Density-matrix bounds for CP⁻ as the orbital space grows

The bond length is set to 1.60 Å. H(M) is the Coulomb Hamiltonian of 10 electrons in the 5 highest filled orbitals of restricted Hartree–Fock/def2-TZVP and the first M − 5 of their MP2 natural virtual orbitals, with 6 inner orbitals (4 a₁, 1 b₁, 1 b₂) kept full. This finite model is defined by its integrals in double precision, and its lower bounds say nothing about the continuum.

Orbitals (C2v labels; main atomic weights; outer means beyond the valence shells):
1 (a₁): σ; C 2s 41%, P 3s 38%
2 (a₁): mixed σ; P 3s 38%, C 2s 27%, P 3p 27%
3 (a₁): σ; C 2p 57%, P 3p 22%
4 (b₁), 5 (b₂): π; P 3p 63%, C 2p 36%
6 (b₁), 7 (b₂): π*; C 2p 60%, P 3p 37%
8 (a₁): σ*; P 3p 36%, C 2p 21%, C 2s 14%, non-valence 16%
9 (a₁): outer C sσ
10 (a₁), 11 (a₂): outer P dδ

E(M) is its lowest singlet eigenvalue, in millihartree (mEh) from the Hartree–Fock determinant Φ, at −378.5449 hartree. How tight are the lower bounds at M = 7, 8, 9 and 11, and does a bound for one space hold in the next?

Energy bounds are rounded outwards (lower ones down, upper ones up), and the tabulated MP2, CCSD and CCSD(T) energies towards E. The gaps and percentages that follow come from the printed numbers.

⟨H⟩ is linear in the one- and two-electron density matrices (the moments), so its minimum under conditions that every state obeys is a lower bound, here certified in interval arithmetic. The minimizing moments are called the optimum. With annihilators a, occupations n = a†a and their total N, ⟨B†B⟩ ≥ 0 for any linear combination B of monomials aa (D), a†a† (Q) or a†a (G). For aaa (T1) or a†aa (T2), the three-electron terms cancel in ⟨B†B + BB†⟩ ≥ 0. The moments are spin-invariant, and obey the sum rules ⟨X(N − 10)⟩ = ⟨XS_z⟩ = 0 for X = 1 or a†a.

The MP2 occupations of orbitals 6 to 11 are 0.075, 0.075, 0.039, 0.019, 0.015, 0.015. Full CI gives the trial states Ψ, which are numerically exact.
M | determinants | totally symmetric singlet functions | distinct moments | E ≤
7 | C(7,5)² = 441 | 60 | 209 | −65.861
8 | C(8,5)² = 3,136 | 328 | 352 | −99.211
9 | C(9,5)² = 15,876 | 1,436 | 570 | −117.682
11 | C(11,5)² = 213,444 | 15,568 | 1,117 | −148.12

Lower bounds, each with its gap over the correlation energy −E(M) and its seconds (– was not run):
M | DQ | DQG | DQG+T1 | DQG+T1+T2
7 | −210.5 (220%, 0.07) | −69.78 (6.0%, 0.2) | −68.78 (4.4%, 0.3) | −66.558 (1.1%, 1.1)
8 | −577 (482%, 0.1) | −108.85 (9.7%, 0.2) | −105.91 (6.8%, 0.5) | −99.967 (0.76%, 3.4)
9 | −998 (748%, 0.3) | −134.19 (14%, 0.4) | −126.94 (7.9%, 0.9) | −118.591 (0.77%, 6.8)
11 | −1637 (1005%, 1.0) | −186.3 (26%, 2.4) | −167.08 (13%, 4.3) | –

At M = 7 (moments are uncertified), the DQG optimum violates T1, for example on orbitals 2 [mixed σ], 3 [σ], 4 [π] and 6 [π*]. Take B₁ = a₄↑a₃↓a₃↑, B₂ = a₄↑a₂↓a₂↑ and B₃ = a₆↓a₆↑a₄↑ (braces are anticommutators).
rounded mean of | Ψ | DQG
{B₁†, B₁} = n₃↑n₃↓n₄↑ + (1−n₃↑)(1−n₃↓)(1−n₄↑) = 1 − n₃↑ − n₃↓ − n₄↑ + n₃↑n₃↓ + n₃↑n₄↑ + n₃↓n₄↑ | 0.9629 | 0.9597
{B₂†, B₂} = n₂↑n₂↓n₄↑ + (1−n₂↑)(1−n₂↓)(1−n₄↑) | 0.9583 | 0.9550
{B₃†, B₃} = n₄↑n₆↑n₆↓ + (1−n₄↑)(1−n₆↑)(1−n₆↓) | 0.0055 | 0.0041
{B₁†, B₂} = [n₄↑ + (1−n₄↑)]a†₃↑a†₃↓a₂↓a₂↑ = a†₃↑a†₃↓a₂↓a₂↑ | 0.0033 | 0.0048
{B₁†, B₃} = [n₄↑ + (1−n₄↑)]a†₃↑a†₃↓a₆↓a₆↑ = a†₃↑a†₃↓a₆↓a₆↑ | −0.0290 | −0.0379
{B₂†, B₃} = [n₄↑ + (1−n₄↑)]a†₂↑a†₂↓a₆↓a₆↑ = a†₂↑a†₂↓a₆↓a₆↑ | −0.0539 | −0.0596
For B = B₁ + B₂ + 17B₃, the last column gives ⟨B†B + BB†⟩ = 0.9597 + 0.9550 + 289×0.0041 + 2×0.0048 − 34×0.0379 − 34×0.0596 = −0.2058, against 0.6987 in Ψ. Alone, this 3×3 block gains next to nothing.

At M = 7, the DQG optimum violates T2, for example on orbitals 4, 5 [π] and 6 [π*]. Take B₁ = a†₅↓a₅↑a₄↑ and B₂ = a†₆↓a₆↑a₄↑.
rounded mean of | Ψ | DQG
{B₁†, B₁} = n₄↑n₅↑(1−n₅↓) + (1−n₄↑)(1−n₅↑)n₅↓ = n₅↓ + n₄↑n₅↑ − n₄↑n₅↓ − n₅↑n₅↓ | 0.0082 | 0.0043
{B₂†, B₂} = n₄↑n₆↑(1−n₆↓) + (1−n₄↑)(1−n₆↑)n₆↓ | 0.0019 | 0.0026
{B₁†, B₂} = [n₄↑ + (1−n₄↑)]a†₅↑a†₆↓a₆↑a₅↓ = a†₅↑a†₆↓a₆↑a₅↓ | 0.0039 | 0.0071
In the last column the cross term's size exceeds the Cauchy–Schwarz limit √(0.0043×0.0026) = 0.0033. For B = B₁ − B₂, ⟨B†B + BB†⟩ = 0.0043 + 0.0026 − 2×0.0071 = −0.0073, against 0.0023 in Ψ. Alone, this 2×2 block gives E ≥ −69.65, closing 3.3% of the gap.

At M = 8, the DQG optimum violates T2, for example on orbitals 4, 5 [π] and 7 [π*]. Take B₁ = a†₄↓a₇↓a₅↑ and B₂ = a†₄↑a₇↑a₅↑.
rounded mean of | Ψ | DQG
{B₁†, B₁} = (1−n₄↓)n₅↑n₇↓ + n₄↓(1−n₅↑)(1−n₇↓) = n₄↓ − n₄↓n₅↑ − n₄↓n₇↓ + n₅↑n₇↓ | 0.0112 | 0.0059
{B₂†, B₂} = (1−n₄↑)n₅↑n₇↑ + n₄↑(1−n₅↑)(1−n₇↑) | 0.0032 | 0.0046
{B₁†, B₂} = −[n₅↑ + (1−n₅↑)]a†₄↑a†₇↓a₇↑a₄↓ = −a†₄↑a†₇↓a₇↑a₄↓ | −0.0032 | −0.0065
In the last column the cross term's size exceeds the Cauchy–Schwarz limit √(0.0059×0.0046) = 0.0052. For B = B₁ + B₂, ⟨B†B + BB†⟩ = 0.0059 + 0.0046 − 2×0.0065 = −0.0025, against 0.0080 in Ψ. Alone, this 2×2 block gives E ≥ −108.82, closing 0.3% of the gap.

At M = 9, the DQG optimum violates T1, for example on orbitals 2 [mixed σ], 4 [π] and 6 [π*]. Take B₁ = a₄↑a₂↓a₂↑ and B₂ = a₆↓a₆↑a₄↑.
rounded mean of | Ψ | DQG
{B₁†, B₁} = n₂↑n₂↓n₄↑ + (1−n₂↑)(1−n₂↓)(1−n₄↑) = 1 − n₂↑ − n₂↓ − n₄↑ + n₂↑n₂↓ + n₂↑n₄↑ + n₂↓n₄↑ | 0.9501 | 0.9526
{B₂†, B₂} = n₄↑n₆↑n₆↓ + (1−n₄↑)(1−n₆↑)(1−n₆↓) | 0.0056 | 0.0038
{B₁†, B₂} = [n₄↑ + (1−n₄↑)]a†₂↑a†₂↓a₆↓a₆↑ = a†₂↑a†₂↓a₆↓a₆↑ | −0.0538 | −0.0784
In the last column the cross term's size exceeds the Cauchy–Schwarz limit √(0.9526×0.0038) = 0.0602. For B = B₁ + 9B₂, ⟨B†B + BB†⟩ = 0.9526 + 81×0.0038 − 18×0.0784 = −0.1508, against 0.4353 in Ψ. Alone, this 2×2 block gains next to nothing.

The best bounds enclose the fall in E at each step. The last two columns name the first trial state that lies below the smaller space's lower bound.
step | at least | at most | undercuts DQG | undercuts DQ
7 → 8 | −66.558 − (−99.211) = 32.653 | −65.861 − (−99.967) = 34.106 | M = 8 | none here
8 → 9 | −99.967 − (−117.682) = 17.715 | −99.211 − (−118.591) = 19.38 | M = 9 | none here
9 → 11 | −118.591 − (−148.12) = 29.529 | −117.682 − (−167.08) = 49.398 | M = 11 | none here
So a bound does not carry over: the best one for M = 7, 8 or 9 is provably false in the next space.

Floating-point approximations, and the side of E(M) on which the bounds put them:
M | MP2 | CCSD | CCSD(T)
7 | −52.5 above | −63.7 above | −65.12 above
8 | −92.0 above | −96.2 above | −97.95 above
9 | −114.4 above | −114.3 above | −116.24 above
11 | −141.7 above | −143.5 above | −146.41 above
With all 57 virtual orbitals, MP2 gives −298.8.